Carrying a lower bound's operators from one molecule to another: 6 electrons in 5 orbitals of hydrogen peroxide with its O2–H4 bond stretched to 1.25 Å

Hydrogen peroxide (H₂O₂, SMILES OO, with its heavy atoms numbered from the left), with its O2–H4 bond stretched from 0.97 to 1.25 Å. Bond lengths in Å: O1–O2 1.42. We keep 6 electrons in 5 localized RHF/cc-pVDZ orbitals, and freeze the other 12. Filled in the mean field: 1 = σ(O2–H4), 2 = σ(O1–O2), 3 = p(O2). Empty: 4 = σ*(O1–O2), 5 = σ*(O2–H4).

Let a_p and b_p remove an up and a down electron from orbital p, and E_pq = a_p†a_q + b_p†b_q. Then H = Σ h_pq E_pq + ½ Σ (pq|rs) (E_pq E_rs − δ_qr E_ps) is defined by these rounded integrals, with h_pq = h_qp and (pq|rs) = (qp|rs) = (rs|pq). Any others are set to zero. That can drop small repulsion integrals. With that and the rounding, this H is only a model of the active space. Energies are in millihartree.
h11 = −3632, h22 = −3685, h33 = −3618, h44 = −2933, h55 = −2648, h12 = −225, h14 = 81, h15 = −687, h24 = 596, h25 = 12, h45 = −11
(11|11) = 732, (11|22) = 490, (11|33) = 614, (11|44) = 496, (11|55) = 630, (22|22) = 752, (22|33) = 572, (22|44) = 705, (22|55) = 419, (33|33) = 795, (33|44) = 582, (33|55) = 519, (44|44) = 713, (44|55) = 426, (55|55) = 625
(12|12) = 24, (13|13) = 45, (14|14) = 24, (15|15) = 185, (23|23) = 30, (24|24) = 223, (25|25) = 14, (34|34) = 28, (35|35) = 22, (45|45) = 16
(11|12) = 21, (11|14) = −17, (11|15) = 93, (11|24) = −140, (11|25) = 18, (22|12) = 38, (22|14) = −30, (22|15) = 129, (22|25) = −8, (22|45) = −2, (33|12) = 20, (33|14) = −11, (33|15) = 188, (33|24) = −183, (33|25) = −9, (33|45) = 16, (44|12) = 28, (44|14) = −21, (44|15) = 141, (44|24) = −2, (44|25) = −12, (44|45) = 4, (55|12) = 5, (55|14) = −6, (55|15) = 6, (55|24) = −113, (55|25) = 16, (55|45) = 5
(12|14) = −22, (12|15) = 16, (12|24) = −7, (12|25) = 13, (12|45) = −15, (13|23) = 12, (13|34) = −10, (13|35) = 27, (14|15) = −9, (14|24) = 2, (14|25) = −14, (14|45) = 17, (15|24) = −73, (15|25) = −13, (15|45) = 6, (23|34) = −27, (23|35) = 4, (24|25) = −3, (24|45) = −10, (25|45) = −13, (34|35) = −4

E₀ is the lowest energy of this finite-basis H for 6 electrons with total spin 0. ⟨H⟩ is linear in the moments γ_pq = ⟨E_pq⟩ and Γ(pq|rs) = ⟨E_pq E_rs⟩ − δ_qr γ_ps, the spin-free one- and two-electron reduced density matrices (RDMs). As H is real, we can take the state to be real, with γ_pq = γ_qp and Γ(pq|rs) = Γ(rs|pq) = Γ(qp|sr). Minimizing ⟨H⟩ over all values of the moments that meet a chosen set of necessary conditions is a semidefinite program, and gives a lower bound (the variational 2-RDM method, or bootstrap).

Our operators are the excitations E_pq, the triplet excitations M_pq = √6 b_p†a_q, the singlet pairs S_pq = b_q a_p + b_p a_q, the triplet pairs T_pq = √6 a_q a_p, the hole pairs S† and T†, and c_p = √2 a_p and c†. The square roots only clear fractions. Averaging a state over all directions of its spin leaves γ and Γ unchanged, so we always do so, for trial states too. Then γ and Γ determine the averages of our operators' products, through ⟨a_p†a_q⟩ = γ_pq/2, ⟨a_p†b_r†b_s a_q⟩ = [2Γ(pq|rs) + Γ(ps|rq)]/6 and ⟨a_p†a_r†a_s a_q⟩ = [Γ(pq|rs) − Γ(ps|rq)]/6, and the same with a and b exchanged.

The N-representability conditions that we impose are:
- Sum rules, two for the number of electrons and one for the total spin: Σ γ_pp = 6, Σ_r Γ(pq|rr) = 5γ_pq and Σ_r Γ(pr|rq) = −γ_pq.
- The square O†O has ⟨O†O⟩ ≥ 0 for every real combination O of the operators in a chosen basis, so that their moment matrix ⟨A†B⟩ is positive semidefinite. It has a block for each type of operator, and the constant 1 counts as type E. Complete blocks give the P (S, T), Q (S†, T†) and G (E, M) conditions.

For a cubic operator O, the three-body terms cancel in the anticommutator {O†, O} = O†O + OO†, which we take as its square. So ⟨{O†, O}⟩ ≥ 0 is one more condition on the same moments (Erdahl). Cubic operators in the basis get blocks of their own, with entries ⟨{A†, B}⟩. The blocks Ec and Ma hold the products E_pq c_r (spin 1/2) and M_pq a_r (spin 3/2), and if complete they give the T2 condition. Sc and Ta hold S_pq c_r (spin 1/2) and T_pq a_r (spin 3/2), and give T1. Not all are independent, as S_pq c_r + S_qr c_p + S_rp c_q = 0.

This H is small enough to diagonalize, so we do that first. To make a trial state, we take the main kets of the exact lowest state, and optimize and round their amplitudes. This trial state, which we don't normalize, gives an upper bound. In its kets, pq creates the singlet pair a_p†b_q† + a_q†b_p†, and pp creates a_p†b_p†.
ψ = 1000|11 22 33⟩ − 145|22 33 55⟩ − 139|11 33 44⟩ + 23|33 44 55⟩ − 22|11 22 44⟩ − 22|12 33 55⟩ + 19|15 24 33⟩ − 17|11 22 55⟩ − 17|15 22 33⟩ − 16|12 33 45⟩ − 12|22 33 44⟩ − 9|12 33 44⟩ − 8|11 33 55⟩ + 5|22 33 45⟩ + 4|11 22 45⟩ + 4|14 22 33⟩ + 4|15 33 44⟩ + 3|22 44 55⟩ + 3|24 33 55⟩ + 3|25 33 44⟩ + 2|11 24 55⟩ + 2|11 44 55⟩ − 2|14 33 55⟩
Its energy is U ≈ −13152.663, and its correlation energy, counted from its first ket, is 68. The orbitals hold 1.95, 1.96, 2.00, 0.04 and 0.05 electrons. By the gap we mean U minus the lower bound, and by a gain or loss a rise or fall of the lower bound. We also use E₀ to judge our progress and decide when to stop.

We start with every linear and quadratic operator in the basis. The bound is then −13155.094.

At each step we look for single operators or small groups that would rule out the current minimizer, and shortlist them, mainly by cheap estimates that use ψ. We try each candidate by solving again, and keep the one that raises the bound most per operator. Those that we show or work through are picked afterwards: the winner, and a sample that favours large gains and violations. Choices are made before rounding, and ties or very near ties are broken arbitrarily. Gains, losses and computed bounds follow from the rounded gaps, so a very small gain or loss shows as zero. Moments, matrix entries, weights and other diagnostics are each rounded from unrounded values, so they can disagree in the last digits, or show as zero when small. Numbers are computed in floating point unless they are called proved. Proved bounds are rounded outwards, and the windows between them come from the printed numbers, as do percentages. By the minimizer we mean the optimal moments, taken near their analytic centre if they aren't unique.

In tables, O combines the new operators, and perhaps some already in the basis, so that its square has a negative average at the minimizer.

Steps 1 to 5, showing only what we keep:
step | gap | add | O | ⟨{O†, O}⟩ | in ψ | gain
1 | 2.431 | M42a4, M51a4 | M42a4 + 0.2 M51a4 | −0.0082 | 0.0025 | 0.342
2 | 2.089 | M41a5 | M41a5 + 0.8 M42a4 + 0.2 M51a4 | −0.0080 | 0.0032 | 0.235
3 | 1.854 | M32a3 | M42a4 + 0.9 M32a3 + 0.2 M51a4 | −0.0048 | 0.0025 | 0.104
4 | 1.750 | M21a4 | M42a4 + 0.5 M41a5 + 0.2 M51a4 + 0.1 M21a4 | −0.0016 | 0.0022 | 0.094
5 | 1.656 | M12a5, M21a5, M54a5 | M54a5 + 0.7 M21a5 − 0.1 M12a5 | −0.012 | 0.0021 | 0.180

The dual solution is a certificate: it writes ⟨H⟩ as the bound plus nonnegative terms, such as weighted squares. A term's slack is its value in ψ, so the slacks add up to the gap and show where the bound, or ψ, falls short. In a tight certificate, an operator's square can therefore have a large weight only if the operator nearly annihilates ψ. A certificate's split into squares isn't unique, so squares that we quote in different places can come from different splits.

Step 6. The gap is 1.476. We try 27 candidates, and show 11.
Terms with most slack, taking at most one from each block: the square of E24 + 0.45 E22 + 0.43 E44 − 0.57 + … with weight 334 has 0.39; the square of S44 + 0.84 S55 − 0.2 S15 + 0.14 S22 + … with weight 58 has 0.13.
(a) The minimizer has Γ(14|45) = −0.0016 (0.0007 in ψ; coefficient 34 in ⟨H⟩, counting every term with this moment) and γ15 = −0.0304 (−0.0283 in ψ; coefficient −1374 in ⟨H⟩). For A = E14c2, B = E54c2 and C = E12c2,
⟨{A†, A}⟩ = 2γ11 − Γ(11|22) + 2Γ(14|41) + Γ(22|44) = 0.0021
⟨{A†, B}⟩ = 2γ15 + 2Γ(14|45) − Γ(15|22) = −0.0053, ⟨{B†, B}⟩ = 2γ55 + Γ(22|44) − Γ(22|55) + 2Γ(45|54) = 0.0173
⟨{A†, C}⟩ = Γ(12|41) + Γ(22|24) = −0.0015, ⟨{B†, C}⟩ = Γ(12|45) = 0.0335, ⟨{C†, C}⟩ = γ11 − Γ(11|22) + Γ(22|22) = 0.078
So O = A + 0.9B − 0.3C has ⟨{O†, O}⟩ = −0.0036, against 0.0071 in ψ.
Adding E12c2, E14c2 and E54c2 gains 0.012, though none of them helps alone.
(b) The minimizer has Γ(12|41) = 0.007 (0.002 in ψ; coefficient −44 in ⟨H⟩). For A = M11a4, B = M42a4 and C = M12a5,
⟨{A†, A}⟩ = 3γ11 − 3Γ(11|11) − Γ(11|44) − 2Γ(14|41) = 0.0204
⟨{A†, B}⟩ = −Γ(11|24) − 2Γ(12|41) = −0.0039, ⟨{B†, B}⟩ = 3γ44 − Γ(22|44) − 2Γ(24|42) − 3Γ(44|44) = 0.0062
⟨{A†, C}⟩ = Γ(12|45) − Γ(15|42) = 0.0660, ⟨{B†, C}⟩ = −2Γ(14|45) − Γ(15|44) = 0.0047, ⟨{C†, C}⟩ = 3γ11 − 2Γ(11|22) − 2Γ(11|55) − Γ(12|21) − Γ(15|51) + Γ(22|55) − Γ(25|52) = 0.233
So O = A + 0.7B − 0.3C has ⟨{O†, O}⟩ = −0.0026, against 0.0047 in ψ.
Adding M11a4 gains 0.032.
Gains from other candidates: M11a2 → 0.062; M11a4 and M41a2 → 0.146; M21a2 → 0.041; M22a4 → 0.052; M22a5 → 0.020; M33a5 → 0.014; M41a4 and M42a5 → 0.055; M42a5 → 0.015; M52a5 → 0.062.
We keep M11a4 and M41a2.

Step 7. The gap is 1.330. We try 27 candidates, and show 10.
Slack in each block or other part of the certificate, leaving out any that rounds to zero: E 0.77, M 0.04, S 0.14, S† 0.14, T† 0.12, Ma 0.12.
(a) The minimizer has Γ(23|34) = 0.008 (0.002 in ψ; coefficient −54 in ⟨H⟩). For A = M22a4, B = M32a3 and C = M11a4,
⟨{A†, A}⟩ = 3γ22 − 3Γ(22|22) − Γ(22|44) − 2Γ(24|42) = 0.0076
⟨{A†, B}⟩ = −2Γ(23|34) − Γ(24|33) = −0.0016, ⟨{B†, B}⟩ = 3γ33 − Γ(22|33) − 2Γ(23|32) − 3Γ(33|33) = 0.0010
⟨{A†, C}⟩ = −Γ(11|22) − 2Γ(12|21) = −0.0129, ⟨{B†, C}⟩ = 0, ⟨{C†, C}⟩ = 3γ11 − 3Γ(11|11) − Γ(11|44) − 2Γ(14|41) = 0.0231
So O = A + 0.9B + 0.5C has ⟨{O†, O}⟩ = −0.0016, against 0.0013 in ψ.
Adding M22a4 gains 0.107.
(b) The minimizer has Γ(23|34) = 0.008 (0.002 in ψ; coefficient −54 in ⟨H⟩). For A = M32a3 and B = M33a4,
⟨{A†, A}⟩ = 3γ33 − Γ(22|33) − 2Γ(23|32) − 3Γ(33|33) = 0.0010
⟨{A†, B}⟩ = 2Γ(23|34) + Γ(24|33) = 0.00156, ⟨{B†, B}⟩ = 3γ33 − 3Γ(33|33) − Γ(33|44) − 2Γ(34|43) = 0.0009
So O = A − B has ⟨{O†, O}⟩ = −0.0012, against 0 in ψ.
Adding M33a4 gains 0.107.
(c) The minimizer has Γ(44|44) = 0.0411 (0.0395 in ψ) and Γ(44|55) = 0.010 (0.006 in ψ). For A = M44a5 and B = M21a4,
⟨{A†, A}⟩ = 3γ44 − 3Γ(44|44) − Γ(44|55) − 2Γ(45|54) = 0.0027
⟨{A†, B}⟩ = Γ(12|45) + 2Γ(15|42) = −0.0311, ⟨{B†, B}⟩ = 3γ22 − 2Γ(11|22) + Γ(11|44) − Γ(12|21) − Γ(14|41) − 2Γ(22|44) − Γ(24|42) = 0.24
So O = A + 0.1B has ⟨{O†, O}⟩ = −0.0011, against 0.00049 in ψ.
Adding M44a5 gains 0.038.
Gains from other candidates: E12c4, E14c2 and E52c4 → 0.019; E14c2 and E52c4 → 0.009; M11a5, M41a4 and M44a5 → 0.103; M11a5, M44a5 and M51a5 → 0.111; M14a5 → 0.098; M51a5 → 0.024; S25c4 → 0.000.
We keep M22a4, which takes two electrons from σ(O1–O2) and σ*(O1–O2) and puts one into σ(O1–O2). The new certificate has M22a4 in the square of M42a4 − 0.73 M22a4 + 0.48 M41a5 − 0.09 M12a5 + …, with weight 80, and its cross terms with M22a4 supply −20 of the coefficient −30 of Γ(12|45) in ⟨H⟩.

Steps 8 and 9, showing only what we keep:
step | gap | add | O | ⟨{O†, O}⟩ | in ψ | gain
8 | 1.223 | M14a5 | M54a5 − 0.14 M12a5 + 0.02 M14a5 | −0.00079 | 0.00021 | 0.094
9 | 1.129 | M44a5 | M44a5 + 0.1 M21a4 | −0.0018 | 0.00049 | 0.093

With 13 operators added, the gap is 1.036. We stop here, because the gap is small enough. Complete blocks would leave 0.072. We try removing each cubic operator in turn, but drop none.

The sum-of-squares certificate for the conditions that we chose, rounded to rational numbers and verified in exact arithmetic, proves E₀ ≥ −13153.699. These are some of its main squares:
weight | operator | slack
391 | E24 − 0.32 E15 + 0.16 E42 − 0.32 + … | 0.22
111 | S11† + 0.14 S55† − 0.14 S24† + 0.12 S12† + … | 0.03
89 | M22a4 − 0.83 M42a4 − 0.45 M41a5 + 0.39 M11a4 + … | 0.06
59 | M11a4 + 0.68 M54a5 − 0.36 M12a5 − 0.17 M21a4 + … | 0.01
To see why E24 and E42 go together, note that E24|11 33 44⟩ = E42|11 22 33⟩. These kets have amplitudes −139 and 1000 in ψ, so they cancel in E24 + 0.14 E42. Its square averages to 0.0060 in ψ, against 0.044 for E24 alone.
Note that S11†|22 33 55⟩ = S55†|11 22 33⟩. These kets have amplitudes −145 and 1000 in ψ, so they cancel in S11† + 0.14 S55†. Its square averages to 0.0010 in ψ, against 0.083 for S11† alone.
Since M41a5 takes an electron from the nearly empty σ*(O2–H4), and its adjoint takes an electron from the nearly empty σ*(O1–O2), both nearly annihilate ψ, and its square averages to only 0.0062 there.

With the trial state, we have proved −13153.699 ≤ E₀ ≤ −13152.662, a window of 1.037, or 1.5% of ψ's correlation energy. Our earlier diagonalization gave E₀ ≈ −13152.712, so the lower bound is off by 0.987 and the upper by 0.050.

The next molecule: Dimethyl peroxide (C₂H₆O₂, SMILES COOC, with its heavy atoms numbered from the left), with its O2–O3–C4 angle set to 180°. Bond lengths in Å: O2–O3 1.42; O3–C4 1.40. We keep 6 electrons in 5 localized RHF/cc-pVDZ orbitals, and freeze the other 28. Filled in the mean field: 1 = σ(O3–C4), 2 = σ(O2–O3), 3 = p(O3). Empty: 4 = σ*(O2–O3), 5 = σ*(O3–C4). We choose molecules whose active orbitals, when localized, have the same pattern of σ and π bonds, if any. We number each one's orbitals to match the last as well as we can, by their integrals and mean-field density, and carry each operator over by those numbers. H now has these integrals:
h11 = −4345, h22 = −3593, h33 = −3621, h44 = −2770, h55 = −2382, h12 = −113, h13 = −7, h14 = 207, h15 = −519, h23 = −6, h24 = 637, h25 = 356, h34 = 14, h35 = 1, h45 = −120
(11|11) = 751, (11|22) = 584, (11|33) = 710, (11|44) = 534, (11|55) = 592, (22|22) = 641, (22|33) = 567, (22|44) = 652, (22|55) = 454, (33|33) = 759, (33|44) = 543, (33|55) = 516, (44|44) = 756, (44|55) = 377, (55|55) = 655
(12|12) = 112, (13|13) = 132, (14|14) = 54, (15|15) = 98, (23|23) = 26, (24|24) = 198, (25|25) = 71, (34|34) = 26, (35|35) = 25, (45|45) = 24
(11|12) = −47, (11|14) = −22, (11|15) = 135, (11|24) = −174, (11|25) = −66, (11|34) = −3, (11|45) = 73, (22|12) = 62, (22|14) = −36, (22|15) = 57, (22|24) = −37, (22|25) = −79, (22|34) = −2, (22|45) = 37, (33|12) = 8, (33|13) = 4, (33|14) = −58, (33|15) = 137, (33|23) = 3, (33|24) = −166, (33|25) = −81, (33|34) = −5, (33|45) = 66, (44|12) = 103, (44|13) = 2, (44|14) = −40, (44|15) = 67, (44|23) = 2, (44|24) = 40, (44|25) = −108, (44|34) = −2, (44|45) = 26, (55|12) = −107, (55|14) = 21, (55|15) = 31, (55|24) = −126, (55|25) = 36, (55|34) = −2, (55|45) = 43
(12|14) = −58, (12|15) = −12, (12|24) = 28, (12|25) = −40, (12|45) = −9, (13|23) = 14, (13|34) = −32, (13|35) = 42, (14|24) = 46, (14|25) = 16, (14|45) = −6, (15|24) = −48, (15|25) = −63, (15|45) = 34, (23|34) = −22, (23|35) = −4, (24|25) = 10, (24|34) = 3, (24|45) = −51, (25|45) = −23, (34|35) = −4

As before, we first diagonalize H and make a trial state:
ψ = 1000|11 22 33⟩ − 122|11 33 44⟩ − 38|11 33 55⟩ − 36|22 33 55⟩ − 32|12 33 55⟩ + 25|15 24 33⟩ + 23|12 33 44⟩ − 19|11 22 44⟩ − 16|11 22 55⟩ + 15|11 33 45⟩ − 15|22 33 44⟩ + 9|11 22 45⟩ + 9|11 24 33⟩ + 9|12 33 45⟩ − 7|15 22 33⟩ + 7|33 44 55⟩ + 5|11 22 34⟩ − 3|11 22 35⟩ + 3|11 23 44⟩ + 3|14 22 33⟩ + 2|11 24 55⟩ + 2|11 25 44⟩ + 2|11 44 55⟩ + 2|24 33 55⟩
Its energy is U ≈ −14106.136, and its correlation energy, counted from its first ket, is 43. The orbitals hold 1.99, 1.96, 2.00, 0.04 and 0.01 electrons.

With the same 13 cubic operators, the bound is −14107.348 and the gap is 1.212. This is what removing some of them would lose, for the last H and for this one:
operator | loss before | loss now
M11a4 | 0.167 | 0.048
M14a5 | 0.113 | 0.042
M21a4 | 0.175 | 0.056
M21a5 | 0.039 | 0.051
M22a4 | 0.160 | 0.143
M41a2 | 0.253 | 0.051
M41a5 | 0.131 | 0.091
M42a4 | 0.279 | 0.164
M44a5 | 0.093 | 0.239

Step 1. The gap is 1.212. We try 43 candidates, and show 11.
Terms with most slack: the square of E12 − 0.65 E55 + 0.51 E44 − 0.44 E11 + … with weight 176 has 0.26; the square of M42a4 + 0.71 M32a3 − 0.55 M22a4 − 0.35 M41a5 + … with weight 75 has 0.17; the square of M12 − 0.73 M11 − 0.39 M55 − 0.36 M44 + … with weight 43 has 0.09.
(a) The minimizer has Γ(11|44) = 0.0678 (0.0652 in ψ) and Γ(12|12) = 0.0070 (0.0062 in ψ; coefficient 112 in ⟨H⟩). For A = M12a4, B = M21a4, C = M12a5 and D = M41a2,
⟨{A†, A}⟩ = 3γ11 − 2Γ(11|22) − 2Γ(11|44) − Γ(12|21) − Γ(14|41) + Γ(22|44) − Γ(24|42) = 0.0069
⟨{A†, B}⟩ = −3Γ(12|12) = −0.0210, ⟨{B†, B}⟩ = 3γ22 − 2Γ(11|22) + Γ(11|44) − Γ(12|21) − Γ(14|41) − 2Γ(22|44) − Γ(24|42) = 0.0973
⟨{A†, C}⟩ = −2Γ(11|45) − Γ(14|51) + Γ(22|45) − Γ(24|52) = 0.0145, ⟨{B†, C}⟩ = 0, ⟨{C†, C}⟩ = 3γ11 − 2Γ(11|22) − 2Γ(11|55) − Γ(12|21) − Γ(15|51) + Γ(22|55) − Γ(25|52) = 0.093
⟨{A†, D}⟩ = 3Γ(14|14) = −0.111, ⟨{B†, D}⟩ = −3Γ(24|24) = 0.722, ⟨{C†, D}⟩ = 3Γ(14|15) = −0.02, ⟨{D†, D}⟩ = 3γ44 + Γ(11|22) − 2Γ(11|44) − Γ(12|21) − Γ(14|41) − 2Γ(22|44) − Γ(24|42) = 5.86
So O = A + 0.7B − 0.2C − 0.07D has ⟨{O†, O}⟩ = −0.0040, against 0.0014 in ψ.
Adding M12a4 gains 0.249.
(b) The minimizer has Γ(24|52) = 0.0061 (0.0047 in ψ; coefficient 20 in ⟨H⟩) and Γ(12|22) = 0.0011 (0.0015 in ψ; coefficient 124 in ⟨H⟩). For A = M22a5, B = M22a4 and C = M21a5,
⟨{A†, A}⟩ = 3γ22 − 3Γ(22|22) − Γ(22|55) − 2Γ(25|52) = 0.0116
⟨{A†, B}⟩ = −Γ(22|45) − 2Γ(24|52) = −0.0092, ⟨{B†, B}⟩ = 3γ22 − 3Γ(22|22) − Γ(22|44) − 2Γ(24|42) = 0.0096
⟨{A†, C}⟩ = −3Γ(12|22) + Γ(12|55) − Γ(15|52) = 0.0088, ⟨{B†, C}⟩ = Γ(12|54) − Γ(14|52) = −0.0002, ⟨{C†, C}⟩ = 3γ22 − 2Γ(11|22) + Γ(11|55) − Γ(12|21) − Γ(15|51) − 2Γ(22|55) − Γ(25|52) = 0.0115
So O = A + 0.8B − 0.7C has ⟨{O†, O}⟩ = −0.0034, against 0.0015 in ψ.
Adding M22a5 gains 0.226.
Gains from other candidates: M21a2 → 0.236; M24a5 → 0.011; M33a5 → 0.154; M41a4 → 0.076; M42a5 → 0.039; M51a2 → 0.213; M51a5 → 0.097; M52a3 → 0.016; S24c5, S44c2 and S55c2 → 0.130.
We keep M12a4, which takes two electrons from σ(O2–O3) and σ*(O2–O3) and puts one into σ(O3–C4). Since M12a4 puts an electron into the nearly full σ(O3–C4), and its adjoint puts an electron into the nearly full σ(O2–O3), both nearly annihilate ψ, and its square averages to only 0.011 there. The new certificate has M12a4 in the square of M12a4 + 0.72 M21a4 − 0.52 M54a5 − 0.22 M22a4 + 0.13 M11a4 + …, with weight 61, and its cross terms with M12a4 supply 70 of the coefficient 206 of Γ(12|44) in ⟨H⟩.

Step 2. The gap is 0.963. We try 41 candidates.
As a check, we then solve for each operator not yet in block Ma, with these gains: M11a2 → 0.089; M11a3 → 0.000; M11a5 → 0.106; M12a3 → 0.001; M13a4 → 0.006; M13a5 → 0.017; M21a2 → 0.149; M21a3 → 0.001; M22a3 → 0.002; M22a5 → 0.130; M23a4 → 0.006; M23a5 → 0.017; M24a5 → 0.012; M31a2 → 0.006; M31a3 → 0.018; M31a4 → 0.003; M31a5 → 0.003; M32a4 → 0.005; M32a5 → 0.005; M33a4 → 0.000; M33a5 → 0.161; M34a5 → 0.033; M41a3 → 0.011; M41a4 → 0.054; M42a3 → 0.014; M42a5 → 0.017; M43a4 → 0.001; M43a5 → 0.004; M51a2 → 0.134; M51a3 → 0.003; M51a5 → 0.038; M52a3 → 0.024; M52a4 → 0.093; M52a5 → 0.089; M53a4 → 0.004; M53a5 → 0.003.
The best of these is also the best of our candidates. We keep M33a5, which takes two electrons from p(O3) and σ*(O3–C4) and puts one into p(O3).

Step 3. The gap is 0.802. We try 40 candidates, and show 10.
Slack by part: E 0.28, M 0.09, S 0.08, S† 0.13, T† 0.10, Ma 0.12.
Terms with most slack: the square of E12 + 0.78 E24 − 0.6 E55 + 0.54 E44 + … with weight 81 has 0.13; the square of M21a4 − M42a4 − 0.91 M44a5 + 0.9 M22a4 + … with weight 15 has 0.08; the square of S12† − 0.37 S22† − 0.34 S11† − 0.15 S33† + … with weight 248 has 0.06.
(a) The minimizer has Γ(44|55) = 0.007 (0.003 in ψ) and Γ(24|52) = 0.0055 (0.0047 in ψ; coefficient 20 in ⟨H⟩). For A = M21a2, B = M41a5 and C = M51a4,
⟨{A†, A}⟩ = 3γ22 − Γ(11|22) − 2Γ(12|21) − 3Γ(22|22) = 0.0091
⟨{A†, B}⟩ = −Γ(22|45) − 2Γ(24|52) = −0.00886, ⟨{B†, B}⟩ = 3γ44 − 2Γ(11|44) + Γ(11|55) − Γ(14|41) − Γ(15|51) − 2Γ(44|55) − Γ(45|54) = 0.0178
⟨{A†, C}⟩ = −Γ(22|45) − 2Γ(24|52) = −0.0089, ⟨{B†, C}⟩ = −3Γ(45|45) = −0.0241, ⟨{C†, C}⟩ = 3γ55 + Γ(11|44) − 2Γ(11|55) − Γ(14|41) − Γ(15|51) − 2Γ(44|55) − Γ(45|54) = 0.107
So O = A + 0.8B + 0.3C has ⟨{O†, O}⟩ = −0.0010, against 0.0016 in ψ.
Adding M21a2 gains 0.090.
(b) The minimizer has Γ(44|55) = 0.007 (0.003 in ψ). For A = M52a4, B = M42a5, C = M51a4 and D = M14a5,
⟨{A†, A}⟩ = 3γ55 + Γ(22|44) − 2Γ(22|55) − Γ(24|42) − Γ(25|52) − 2Γ(44|55) − Γ(45|54) = 0.01918
⟨{A†, B}⟩ = −3Γ(45|45) = −0.02410, ⟨{B†, B}⟩ = 3γ44 − 2Γ(22|44) + Γ(22|55) − Γ(24|42) − Γ(25|52) − 2Γ(44|55) − Γ(45|54) = 0.1051
⟨{A†, C}⟩ = Γ(12|44) − 2Γ(12|55) − Γ(14|42) − Γ(15|52) = −0.0317, ⟨{B†, C}⟩ = 0, ⟨{C†, C}⟩ = 3γ55 + Γ(11|44) − 2Γ(11|55) − Γ(14|41) − Γ(15|51) − 2Γ(44|55) − Γ(45|54) = 0.107
⟨{A†, D}⟩ = 3Γ(15|25) = 0.1957, ⟨{B†, D}⟩ = −3Γ(14|24) = 0.136, ⟨{C†, D}⟩ = 3Γ(15|15) = −0.213, ⟨{D†, D}⟩ = 3γ11 − 2Γ(11|44) − 2Γ(11|55) − Γ(14|41) − Γ(15|51) + Γ(44|55) − Γ(45|54) = 5.86
So O = A + 0.3B + 0.23C − 0.03D has ⟨{O†, O}⟩ = −0.00072, against 0.0019 in ψ.
Adding M42a5 and M52a4 gains 0.191, and separately they gain 0.061 and 0.046.
Gains from other candidates: M11a2 → 0.057; M13a4 → 0.008; M23a5 → 0.016; M24a5 → 0.066; M31a3 → 0.036; M42a5, M52a4 and M52a5 → 0.249; M51a5 → 0.045; M52a4 → 0.046.
We keep M42a5 and M52a4.

With 4 operators added, the gap is 0.611. We stop here, because the gap is small enough. Complete blocks would leave 0.031. We try removing each cubic operator in turn, but drop none.

The sum-of-squares certificate for the conditions that we chose, rounded to rational numbers and verified in exact arithmetic, proves E₀ ≥ −14106.748. These are some of its main squares:
weight | operator | slack
125 | M44a5 + 0.58 M33a5 + 0.46 M11a4 − 0.38 M22a4 + … | 0.01
77 | M12a4 + 0.77 M21a4 + 0.47 M32a3 − 0.37 M54a5 + … | 0.01
66 | M11a4 + 0.7 M22a4 + 0.55 M32a3 + 0.45 M21a5 + … | 0.01
43 | M42a4 + 0.87 M32a3 − 0.75 M52a4 − 0.64 M22a4 + … | 0.04

With the trial state, we have proved −14106.748 ≤ E₀ ≤ −14106.136, a window of 0.612, or 1.4% of ψ's correlation energy. Our earlier diagonalization gave E₀ ≈ −14106.167, so the lower bound is off by 0.581 and the upper by 0.031.

The next molecule: The molecule C₃H₈S₂ (SMILES CSC(C)S, with its heavy atoms numbered from the left). Bond lengths in Å: C3–S5 1.83; S5–H13 1.33. We keep 6 electrons in 5 localized RHF/6-31G orbitals, and freeze the other 52. Filled in the mean field: 1 = σ(C3–S5), 2 = σ(S5–H13), 3 = p(S5). Empty: 4 = σ*(S5–H13), 5 = σ*(C3–S5). H now has these integrals:
h11 = −2709, h22 = −2769, h33 = −2344, h44 = −1987, h55 = −1940, h12 = −170, h13 = −1, h14 = −55, h15 = 216, h24 = −187, h25 = 60, h34 = −2, h45 = 9
(11|11) = 580, (11|22) = 352, (11|33) = 382, (11|44) = 343, (11|55) = 511, (22|22) = 609, (22|33) = 390, (22|44) = 543, (22|55) = 335, (33|33) = 466, (33|44) = 378, (33|55) = 361, (44|44) = 531, (44|55) = 327, (55|55) = 499
(12|12) = 16, (13|13) = 24, (14|14) = 14, (15|15) = 131, (23|23) = 28, (24|24) = 140, (25|25) = 16, (34|34) = 19, (35|35) = 18, (45|45) = 14
(11|12) = 23, (11|14) = 7, (11|15) = 38, (11|24) = 61, (11|25) = −27, (11|45) = −12, (22|12) = 18, (22|14) = 27, (22|15) = −68, (22|24) = −49, (22|25) = −8, (22|45) = −12, (33|12) = 12, (33|14) = 4, (33|15) = −75, (33|24) = 73, (33|25) = −5, (33|45) = 3, (44|12) = 8, (44|14) = 18, (44|15) = −66, (44|24) = −60, (44|45) = −5, (55|12) = 11, (55|15) = 56, (55|24) = 58, (55|25) = −18, (55|45) = −6
(12|14) = 12, (12|15) = −5, (12|24) = 7, (12|25) = −14, (12|45) = −12, (13|23) = 9, (13|34) = 6, (13|35) = −18, (14|15) = −5, (14|24) = −8, (14|25) = −11, (14|45) = −13, (15|24) = −25, (15|25) = −7, (15|45) = −7, (23|34) = 20, (23|35) = −6, (24|25) = −4, (24|45) = 7, (25|45) = 12, (34|35) = −4

As before, we first diagonalize H and make a trial state:
ψ = 1000|11 22 33⟩ − 100|22 33 55⟩ − 99|11 33 44⟩ − 16|11 22 55⟩ − 15|11 22 44⟩ − 14|12 33 55⟩ − 13|12 33 44⟩ − 12|12 33 45⟩ + 10|33 44 55⟩ − 8|11 33 55⟩ − 7|22 33 44⟩ + 4|11 22 34⟩ + 4|15 24 33⟩ + 3|11 22 45⟩ + 2|11 44 55⟩ + 2|15 22 33⟩ + 2|22 44 55⟩ + |14 33 55⟩ − |25 33 44⟩
Its energy is U ≈ −9658.329, and its correlation energy, counted from its first ket, is 29. The orbitals hold 1.98, 1.98, 2.00, 0.02 and 0.02 electrons.

With the same 17 cubic operators, the bound is −9658.578 and the gap is 0.249. This is what removing some of them would lose, for the last H and for this one:
operator | loss before | loss now
M11a4 | 0.177 | 0.086
M12a4 | 0.224 | 0.043
M12a5 | 0.104 | 0.168
M14a5 | 0.148 | 0.030
M32a3 | 0.092 | 0.005
M33a5 | 0.190 | 0.023
M42a4 | 0.268 | 0.092
M44a5 | 0.389 | 0.036
M54a5 | 0.103 | 0.018

We add nothing here, because the gap is small enough. Complete blocks would leave 0.020. We try removing each cubic operator in turn, but drop none.

The sum-of-squares certificate for the conditions that we chose, rounded to rational numbers and verified in exact arithmetic, proves E₀ ≥ −9658.578. These are some of its main squares:
weight | operator | slack
203 | S11† + 0.1 S15† + 0.1 S55† + 0.1 S22† + … | 0.011
159 | S22† + 0.44 S12† + 0.09 S44† + 0.05 S33† + … | 0.005
100 | M11a4 + 0.45 M54a5 − 0.2 M12a5 − 0.14 M21a4 + … | 0.004
79 | M22a4 + 0.61 M42a4 + 0.3 M12a4 + 0.27 M21a5 + … | 0.017
Note that S22†|11 33 44⟩ = S44†|11 22 33⟩. These kets have amplitudes −99 and 1000 in ψ, so they cancel in S22† + 0.099 S44†. Its square averages to 0.00028 in ψ, against 0.039 for S22† alone.

With the trial state, we have proved −9658.578 ≤ E₀ ≤ −9658.328, a window of 0.250, or 0.86% of ψ's correlation energy. Our earlier diagonalization gave E₀ ≈ −9658.348, so the lower bound is off by 0.230 and the upper by 0.020.

Here is a summary, with the gap that each H has if we give it the final basis, or complete blocks:
molecule | gap at first | added | dropped | kept | gap then | with the final basis | with complete blocks
1 | 2.431 | 13 | 0 | 13 | 1.036 | 0.821 | 0.072
2 | 1.212 | 4 | 0 | 17 | 0.611 | 0.611 | 0.031
3 | 0.249 | 0 | 0 | 17 | 0.249 | 0.249 | 0.020